A lower bound worked in full for the phosphinomethyl cation (H₂CPH₂⁺), (4e, 4o)

The model geometry is planar C2v, with these bond lengths in Å: C–P 1.63; C–H1, C–H2 1.09; P–H3, P–H4 1.40. Angles: H1–C–P 121°, H3–P–C 121°. H is the Coulomb Hamiltonian of 4 electrons in the 4 natural orbitals of a ¹A₁ CASSCF/cc-pVDZ solution, with 10 inner orbitals (6 a₁, 1 b₁, 3 b₂) kept full.

Orbitals (C2v labels; main atomic weights):
1 (a₁): σ(C–P); C 2p 41%, P 3p 32%
2 (b₁): π(C–P); P 3p 57%, C 2p 42%
3 (b₁): π*(C–P); C 2p 57%, P 3p 42%
4 (a₁): σ*(C–P); C 2p 26%, P 3s 24%, P 3p 24%

With E_pq = Σ_σ a†_pσ a_qσ, and leaving out the constant energy of the nuclei and inner orbitals, H = Σ h_pq E_pq + ½ Σ (pq|rs)(E_pq E_rs − δ_qr E_ps). The integrals below, rounded to whole millihartrees (mEh), define this finite model, whose lower bounds say nothing about the continuum. Those not related to them by permutation symmetry are zero.
h₁₁ = −2432, h₂₂ = −1863, h₃₃ = −1666, h₄₄ = −1559, h₁₄ = 141, h₂₃ = 111
(11|11) = 628, (22|22) = 400, (33|33) = 448, (44|44) = 557, (11|22) = 442, (11|33) = 446, (11|44) = 565, (22|33) = 407, (22|44) = 432, (33|44) = 454
(12|12) = 49, (13|13) = 18, (14|14) = 128, (23|23) = 124, (24|24) = 35, (34|34) = 44
(11|14) = −80, (11|23) = −55, (12|13) = −11, (12|24) = 10, (12|34) = 41, (13|24) = 20, (13|34) = −11, (14|22) = −25, (14|23) = 97, (14|33) = −60, (14|44) = −80, (22|23) = −21, (23|33) = −58, (23|44) = −45, (24|34) = 8

Enclose its lowest singlet energy E by a trial state and a certificate short enough to check.

Energy bounds are rounded outwards (lower ones down, upper ones up), and floors on eigenvalues and the certificate's constant are rounded down. Gaps come from the printed energies.

The determinant Φ with occupations |2200⟩ has E₀ = 2h₁₁ + 2h₂₂ + (11|11) + (22|22) + 4(11|22) − 2(12|12) = −5892. These orthogonal functions have its spin:
E₃₂²Φ/2, with coupling to Φ (23|23) = 124, lies −2h₂₂ + 2h₃₃ − (22|22) + (33|33) − 4(11|22) + 4(11|33) + 2(12|12) − 2(13|13) = 520 above it
E₃₂E₄₁Φ, with squared norm 4 and coupling to Φ −2(13|24) + 4(14|23) = 348
E₄₁²Φ/2, with coupling to Φ (14|14) = 128
E₃₁²E₄₂²Φ/4, with coupling to Φ 0
On Φ and these, H − E₀ has the lower triangle [0; 124, 520; 348, 306, 5188; 128, 0, 306, 1663; 0, 128, 348, 124, 2175]. The coefficients 1, −0.2, −0.05, −0.07, 0.02 give E ≤ −5892 − 53.3365/1.0553 ≤ −5942.54. Full CI, which is numerically exact, gives E ≤ −5946.279, so the correlation energy E₀ − E is 54.279 mEh.

On 4 electrons, H is a sum over pairs of K = (h + h′)/3 + v, where h and h′ act on the pair's two electrons and v is their repulsion. A singlet has on average 3 singlet and 3 triplet pairs. Each costs at least K's lowest eigenvalue for its spin (the D condition). The normalized pair 11 has 2×(−2432)/3 + 628 = −993.3, and 12 has (−2432 − 1863)/3 + 442 ± 49. Here are K's blocks, as rounded lower triangles, each with a floor on its eigenvalues that was proved by exact elimination.
Singlet 11, 14, 22, 23, 33, 44: [−993.3; −46.7, −637.3; 49.0, 14.1, −842.0; −15.6, 61.0, 22.6, −645.3; 18.0, −15.6, 124.0, −29.7, −662.7; 128.0, −46.7, 35.0, 11.3, 44.0, −482.3] ≥ −1037.9
Singlet 12, 13, 24, 34: [−940.7; −29.0, −902.0; 32.0, 138.0, −673.7; 117.0, −24.0, 0, −577.0] ≥ −1004.9
Triplet 12, 13, 24, 34: [−1038.7; −7.0, −938.0; −12.0, −56.0, −743.7; −77.0, 2.0, −16.0, −665.0] ≥ −1055.5
Triplet 14, 23: [−893.3; 21.0, −893.3] ≥ −914.4
So E ≥ −3×1037.9 − 3×1055.5 = −6280.2, a gap of 615% of the correlation energy.

Holes give the Q condition. The full shell has the Fock elements F₁₁ = −2432 + 628 + 2×442 − 49 + 2×446 − 18 + 2×565 − 128 = 907, F₂₂ = −1863 + 400 + 2×442 − 49 + 2×407 − 124 + 2×432 − 35 = 891, F₃₃ = −1666 + 448 + 2×446 − 18 + 2×407 − 124 + 2×454 − 44 = 1210, F₄₄ = −1559 + 557 + 2×565 − 128 + 2×432 − 35 + 2×454 − 44 = 1693, F₁₄ = −188 and F₂₃ = −165, and the energy tr(h + F) = −2819. Its 4 holes have −F for h and the same repulsion, and form 3 singlet and 3 triplet pairs.
Singlet 11, 14, 22, 23, 33, 44: [23.3; −24.5, −173.7; 49.0, 14.1, −194.0; −15.6, 61.0, 48.1, −169.3; 18.0, −15.6, 124.0, −4.2, −358.7; 128.0, −24.5, 35.0, 11.3, 44.0, −571.7] ≥ −605.8
Singlet 12, 13, 24, 34: [−108.3; −11.0, −241.7; 47.7, 138.0, −394.3; 117.0, −8.3, 18.0, −469.7] ≥ −505.7
Triplet 12, 13, 24, 34: [−206.3; 11.0, −277.7; −27.7, −56.0, −464.3; −77.0, −13.7, 2.0, −557.7] ≥ −574.6
Triplet 14, 23: [−429.7; 21.0, −417.3] ≥ −445.4
So E ≥ −2819 − 3×605.8 − 3×574.6 = −6360.2, a gap of 763%.

Subtracting squares first does better. Let γ_pq = ⟨E_pq⟩ and Γ_pq,rs = Σ_στ ⟨a†_pσ a†_qτ a_sτ a_rσ⟩ = Γ_qp,sr = Γ_rs,pq in a real state, so that ⟨H⟩ = Σ h_pq γ_pq + ½ Σ (pr|qs) Γ_pq,rs. ‖B‖² is ⟨B†B⟩ summed over any spin components, P†_pq = a†_p↑a†_q↓ + a†_q↑a†_p↓ (one term if p = q), and T†_pq creates a normalized triplet pair.
s₁ = ‖T†₁₄‖² = 3 − 1.5γ₁₁ − 1.5γ₄₄ + 0.5Γ₁₄,₁₄ − 0.5Γ₁₄,₄₁
s₂ = ‖P†₂₂ + 0.58P†₁₁ + 0.23P†₃₃ + 0.1P†₄₄‖² = 1.3993 − 0.3364γ₁₁ − γ₂₂ − 0.0529γ₃₃ − 0.01γ₄₄ + 0.1682Γ₁₁,₁₁ + 0.5Γ₂₂,₂₂ + 0.02645Γ₃₃,₃₃ + 0.005Γ₄₄,₄₄ + 0.58Γ₁₁,₂₂ + 0.1334Γ₁₁,₃₃ + 0.058Γ₁₁,₄₄ + 0.23Γ₂₂,₃₃ + 0.1Γ₂₂,₄₄ + 0.023Γ₃₃,₄₄
s₃ = ‖E₁₄ + 0.44E₂₃ + 0.21E₃₂ + 0.14E₄₁‖² = 0.0196γ₁₁ + 0.0441γ₂₂ + 0.1936γ₃₃ + γ₄₄ + 1.0196Γ₁₄,₄₁ + 0.2377Γ₂₃,₃₂ + 0.28Γ₁₁,₄₄ + 0.5432Γ₁₂,₄₃ + 0.9388Γ₁₃,₄₂ + 0.1848Γ₂₂,₃₃
s₄ = ‖P†₁₂ − 0.34P†₁₃ + 0.12P†₃₄ + 0.1P†₂₄‖² = 2.28 − 1.1156γ₁₁ − 1.01γ₂₂ − 0.13γ₃₃ − 0.0244γ₄₄ − 0.1184γ₁₄ + 0.656γ₂₃ + Γ₁₂,₁₂ + Γ₁₂,₂₁ + 0.1156Γ₁₃,₁₃ + 0.1156Γ₁₃,₃₁ + 0.01Γ₂₄,₂₄ + 0.01Γ₂₄,₄₂ + 0.0144Γ₃₄,₃₄ + 0.0144Γ₃₄,₄₃ − 0.68Γ₁₂,₁₃ + 0.2Γ₁₂,₂₄ − 0.68Γ₁₂,₃₁ + 0.24Γ₁₂,₃₄ + 0.2Γ₁₂,₄₂ + 0.24Γ₁₂,₄₃ − 0.068Γ₁₃,₂₄ − 0.0816Γ₁₃,₃₄ − 0.068Γ₁₃,₄₂ − 0.0816Γ₁₃,₄₃ + 0.024Γ₂₄,₃₄ + 0.024Γ₂₄,₄₃
s₅ = ‖P†₁₁ − 0.23P†₁₄ + 0.1P†₄₄ − 0.06P†₂₃‖² = 1.123 − 1.0529γ₁₁ − 0.0036γ₂₂ − 0.0036γ₃₃ − 0.0629γ₄₄ + 0.506γ₁₄ + 0.5Γ₁₁,₁₁ + 0.0529Γ₁₄,₁₄ + 0.0529Γ₁₄,₄₁ + 0.0036Γ₂₃,₂₃ + 0.0036Γ₂₃,₃₂ + 0.005Γ₄₄,₄₄ − 0.46Γ₁₁,₁₄ − 0.12Γ₁₁,₂₃ + 0.1Γ₁₁,₄₄ + 0.0276Γ₁₄,₂₃ + 0.0276Γ₁₄,₃₂ − 0.046Γ₁₄,₄₄ − 0.012Γ₂₃,₄₄
s₆ = ‖P†₂₃ + 0.71P†₂₂ + 0.59P†₁₄ + 0.09P†₃₃‖² = 3.2084 − 0.3481γ₁₁ − 1.5041γ₂₂ − 1.0081γ₃₃ − 0.3481γ₄₄ − 1.6γ₂₃ + 0.3481Γ₁₄,₁₄ + 0.3481Γ₁₄,₄₁ + 0.25205Γ₂₂,₂₂ + Γ₂₃,₂₃ + Γ₂₃,₃₂ + 0.00405Γ₃₃,₃₃ + 0.8378Γ₁₄,₂₂ + 1.18Γ₁₄,₂₃ + 1.18Γ₁₄,₃₂ + 0.1062Γ₁₄,₃₃ + 1.42Γ₂₂,₂₃ + 0.0639Γ₂₂,₃₃ + 0.18Γ₂₃,₃₃
s₇ = ‖P†₁₃ + 0.31P†₁₂ + 0.19P†₂₄ + 0.03P†₃₄‖² = 2.2662 − 1.0961γ₁₁ − 0.1322γ₂₂ − 1.0009γ₃₃ − 0.037γ₄₄ − 0.1778γ₁₄ − 0.6314γ₂₃ + 0.0961Γ₁₂,₁₂ + 0.0961Γ₁₂,₂₁ + Γ₁₃,₁₃ + Γ₁₃,₃₁ + 0.0361Γ₂₄,₂₄ + 0.0361Γ₂₄,₄₂ + 0.0009Γ₃₄,₃₄ + 0.0009Γ₃₄,₄₃ + 0.62Γ₁₂,₁₃ + 0.1178Γ₁₂,₂₄ + 0.62Γ₁₂,₃₁ + 0.0186Γ₁₂,₃₄ + 0.1178Γ₁₂,₄₂ + 0.0186Γ₁₂,₄₃ + 0.38Γ₁₃,₂₄ + 0.06Γ₁₃,₃₄ + 0.38Γ₁₃,₄₂ + 0.06Γ₁₃,₄₃ + 0.0114Γ₂₄,₃₄ + 0.0114Γ₂₄,₄₃
s₈ = ‖E₂₃ − 0.48E₁₄ + 0.16E₃₂ + 0.06E₄₁‖² = 0.0036γ₁₁ + 0.0256γ₂₂ + γ₃₃ + 0.2304γ₄₄ + 0.234Γ₁₄,₄₁ + 1.0256Γ₂₃,₃₂ − 0.0576Γ₁₁,₄₄ − 0.0336Γ₁₂,₄₃ − 0.9408Γ₁₃,₄₂ + 0.32Γ₂₂,₃₃
s₉ = ‖P†₁₁ − 0.56P†₂₂ − 0.1P†₃₃ + 0.07P†₄₄‖² = 1.3285 − γ₁₁ − 0.3136γ₂₂ − 0.01γ₃₃ − 0.0049γ₄₄ + 0.5Γ₁₁,₁₁ + 0.1568Γ₂₂,₂₂ + 0.005Γ₃₃,₃₃ + 0.00245Γ₄₄,₄₄ − 0.56Γ₁₁,₂₂ − 0.1Γ₁₁,₃₃ + 0.07Γ₁₁,₄₄ + 0.056Γ₂₂,₃₃ − 0.0392Γ₂₂,₄₄ − 0.007Γ₃₃,₄₄
s₁₀ = ‖P†₂₂ − 0.63P†₁₄ − 0.36P†₂₃ + 0.24P†₃₃‖² = 2.1106 − 0.3969γ₁₁ − 1.1296γ₂₂ − 0.1872γ₃₃ − 0.3969γ₄₄ + 0.8928γ₂₃ + 0.3969Γ₁₄,₁₄ + 0.3969Γ₁₄,₄₁ + 0.5Γ₂₂,₂₂ + 0.1296Γ₂₃,₂₃ + 0.1296Γ₂₃,₃₂ + 0.0288Γ₃₃,₃₃ − 1.26Γ₁₄,₂₂ + 0.4536Γ₁₄,₂₃ + 0.4536Γ₁₄,₃₂ − 0.3024Γ₁₄,₃₃ − 0.72Γ₂₂,₂₃ + 0.24Γ₂₂,₃₃ − 0.1728Γ₂₃,₃₃

In ⟨H⟩ − 155.8s₁ − 81s₂ − 280.6s₃ − 63s₄ − 177.5s₅ − 37s₆ − 40s₇ − 59.5s₈ − 2s₉ − s₁₀, these coefficients change:
constant: −3×155.8 − 1.3993×81 − 2.28×63 − 1.123×177.5 − 3.2084×37 − 2.2662×40 − 1.3285×2 − 2.1106×1 ≥ −1137.85
γ₁₁: −2432 + 1.5×155.8 + 0.3364×81 − 0.0196×280.6 + 1.1156×63 + 1.0529×177.5 + 0.3481×37 + 1.0961×40 − 0.0036×59.5 + 2 + 0.3969×1 ≈ −1860.47
γ₂₂: −1863 + 81 − 0.0441×280.6 + 1.01×63 + 0.0036×177.5 + 1.5041×37 + 0.1322×40 − 0.0256×59.5 + 0.3136×2 + 1.1296×1 ≈ −1668.93
γ₃₃: −1666 + 0.0529×81 − 0.1936×280.6 + 0.13×63 + 0.0036×177.5 + 1.0081×37 + 1.0009×40 − 59.5 + 0.01×2 + 0.1872×1 ≈ −1689.17
γ₄₄: −1559 + 1.5×155.8 + 0.01×81 − 280.6 + 0.0244×63 + 0.0629×177.5 + 0.3481×37 + 0.037×40 − 0.2304×59.5 + 0.0049×2 + 0.3969×1 ≈ −1591.33
γ₁₄: 282 + 0.1184×63 − 0.506×177.5 + 0.1778×40 ≈ 206.76
γ₂₃: 222 − 0.656×63 + 1.6×37 + 0.6314×40 − 0.8928×1 ≈ 264.24
Γ₁₁,₁₁: 314 − 0.1682×81 − 0.5×177.5 − 0.5×2 ≈ 210.63
Γ₁₂,₁₂: 442 − 63 − 0.0961×40 ≈ 375.16
Γ₁₂,₂₁: 49 − 63 − 0.0961×40 ≈ −17.84
Γ₁₃,₁₃: 446 − 0.1156×63 − 40 ≈ 398.72
Γ₁₃,₃₁: 18 − 0.1156×63 − 40 ≈ −29.28
Γ₁₄,₁₄: 565 − 0.5×155.8 − 0.0529×177.5 − 0.3481×37 − 0.3969×1 ≈ 464.43
Γ₁₄,₄₁: 128 + 0.5×155.8 − 1.0196×280.6 − 0.0529×177.5 − 0.3481×37 − 0.234×59.5 − 0.3969×1 ≈ −116.79
Γ₂₂,₂₂: 200 − 0.5×81 − 0.25205×37 − 0.1568×2 − 0.5×1 ≈ 149.36
Γ₂₃,₂₃: 407 − 0.0036×177.5 − 37 − 0.1296×1 ≈ 369.23
Γ₂₃,₃₂: 124 − 0.2377×280.6 − 0.0036×177.5 − 37 − 1.0256×59.5 − 0.1296×1 ≈ −41.49
Γ₂₄,₂₄: 432 − 0.01×63 − 0.0361×40 ≈ 429.93
Γ₂₄,₄₂: 35 − 0.01×63 − 0.0361×40 ≈ 32.93
Γ₃₃,₃₃: 224 − 0.02645×81 − 0.00405×37 − 0.005×2 − 0.0288×1 ≈ 221.67
Γ₃₄,₃₄: 454 − 0.0144×63 − 0.0009×40 ≈ 453.06
Γ₃₄,₄₃: 44 − 0.0144×63 − 0.0009×40 ≈ 43.06
Γ₄₄,₄₄: 278.5 − 0.005×81 − 0.005×177.5 − 0.00245×2 ≈ 277.2
Γ₁₁,₁₄: −160 + 0.46×177.5 = −78.35
Γ₁₁,₂₂: 49 − 0.58×81 + 0.56×2 = 3.14
Γ₁₁,₂₃: −22 + 0.12×177.5 = −0.7
Γ₁₁,₃₃: 18 − 0.1334×81 + 0.1×2 ≈ 7.39
Γ₁₁,₄₄: 128 − 0.058×81 − 0.28×280.6 − 0.1×177.5 + 0.0576×59.5 − 0.07×2 ≈ 30.27
Γ₁₂,₁₃: −110 + 0.68×63 − 0.62×40 = −91.96
Γ₁₂,₂₄: 20 − 0.2×63 − 0.1178×40 ≈ 2.69
Γ₁₂,₃₁: −22 + 0.68×63 − 0.62×40 = −3.96
Γ₁₂,₃₄: 40 − 0.24×63 − 0.0186×40 ≈ 24.14
Γ₁₂,₄₂: −50 − 0.2×63 − 0.1178×40 ≈ −67.31
Γ₁₂,₄₃: 194 − 0.5432×280.6 − 0.24×63 − 0.0186×40 + 0.0336×59.5 ≈ 27.71
Γ₁₃,₂₄: 82 + 0.068×63 − 0.38×40 ≈ 71.08
Γ₁₃,₃₄: −22 + 0.0816×63 − 0.06×40 ≈ −19.26
Γ₁₃,₄₂: 194 − 0.9388×280.6 + 0.068×63 − 0.38×40 + 0.9408×59.5 ≈ −24.37
Γ₁₃,₄₃: −120 + 0.0816×63 − 0.06×40 ≈ −117.26
Γ₁₄,₂₂: 20 − 0.8378×37 + 1.26×1 ≈ −9.74
Γ₁₄,₂₃: 82 − 0.0276×177.5 − 1.18×37 − 0.4536×1 ≈ 32.99
Γ₁₄,₃₂: 40 − 0.0276×177.5 − 1.18×37 − 0.4536×1 ≈ −9.01
Γ₁₄,₃₃: −22 − 0.1062×37 + 0.3024×1 ≈ −25.63
Γ₁₄,₄₄: −160 + 0.046×177.5 ≈ −151.84
Γ₂₂,₂₃: −42 − 1.42×37 + 0.72×1 = −93.82
Γ₂₂,₃₃: 124 − 0.23×81 − 0.1848×280.6 − 0.0639×37 − 0.32×59.5 − 0.056×2 − 0.24×1 ≈ 31.76
Γ₂₂,₄₄: 35 − 0.1×81 + 0.0392×2 ≈ 26.98
Γ₂₃,₃₃: −116 − 0.18×37 + 0.1728×1 ≈ −122.49
Γ₂₃,₄₄: 16 + 0.012×177.5 = 18.13
Γ₂₄,₃₄: −90 − 0.024×63 − 0.0114×40 ≈ −91.97
Γ₂₄,₄₃: 16 − 0.024×63 − 0.0114×40 ≈ 14.03
Γ₃₃,₄₄: 44 − 0.023×81 + 0.007×2 ≈ 42.15
Sharing each, unrounded, among its equal moments gives new integrals, and a new K.
Singlet 11, 14, 22, 23, 33, 44: [−819.06; −6.67, −802.96; 3.14, −6.89, −813.90; −0.49, 11.99, −4.06, −791.63; 7.39, −18.12, 31.76, −24.33, −682.77; 30.27, −58.63, 26.98, 12.82, 42.15, −506.48] ≥ −822.26
Singlet 12, 13, 24, 34: [−819.16; −3.92, −813.78; 2.15, 23.36, −623.90; 25.92, −33.80, 5.07, −597.39] ≥ −822.26
Triplet 12, 13, 24, 34: [−783.47; 0.04, −755.21; 0.54, 47.72, −689.75; −1.79, 14.54, −8.96, −683.50] ≥ −783.54
Triplet 14, 23: [−569.38; 21.00, −708.64] ≥ −711.75
So E ≥ −1137.85 − 3×822.26 − 3×783.54 = −5955.25, a gap of 17%, and with the short trial state −5955.25 ≤ E ≤ −5942.54.

What each square buys, with the weights optimized afresh each time:
square | E ≥ with those up to it | E ≥ with all but it
s₁ | −6181 | −6061.8
s₂ | −6115.2 | −6042.4
s₃ | −6043.5 | −6059.3
s₄ | −6006.0 | −6037.8
s₅ | −5984.5 | −5980.6
s₆ | −5967.5 | −5976.5
s₇ | −5958.2 | −5966.7
s₈ | −5955.1 | −5958.1
s₉ | −5954.7 | −5954.9
s₁₀ | −5954.7 | −5954.7

A semidefinite program over all squares of aa, a†a† and a†a (DQG) certifies −5947.835 (a gap of 2.9%, in 0.04 s). Adding T1 and T2′, the sums of two squares of cubic operators whose three-electron terms cancel, gives −5946.289 (a gap of 0.018%, in 0.1 s).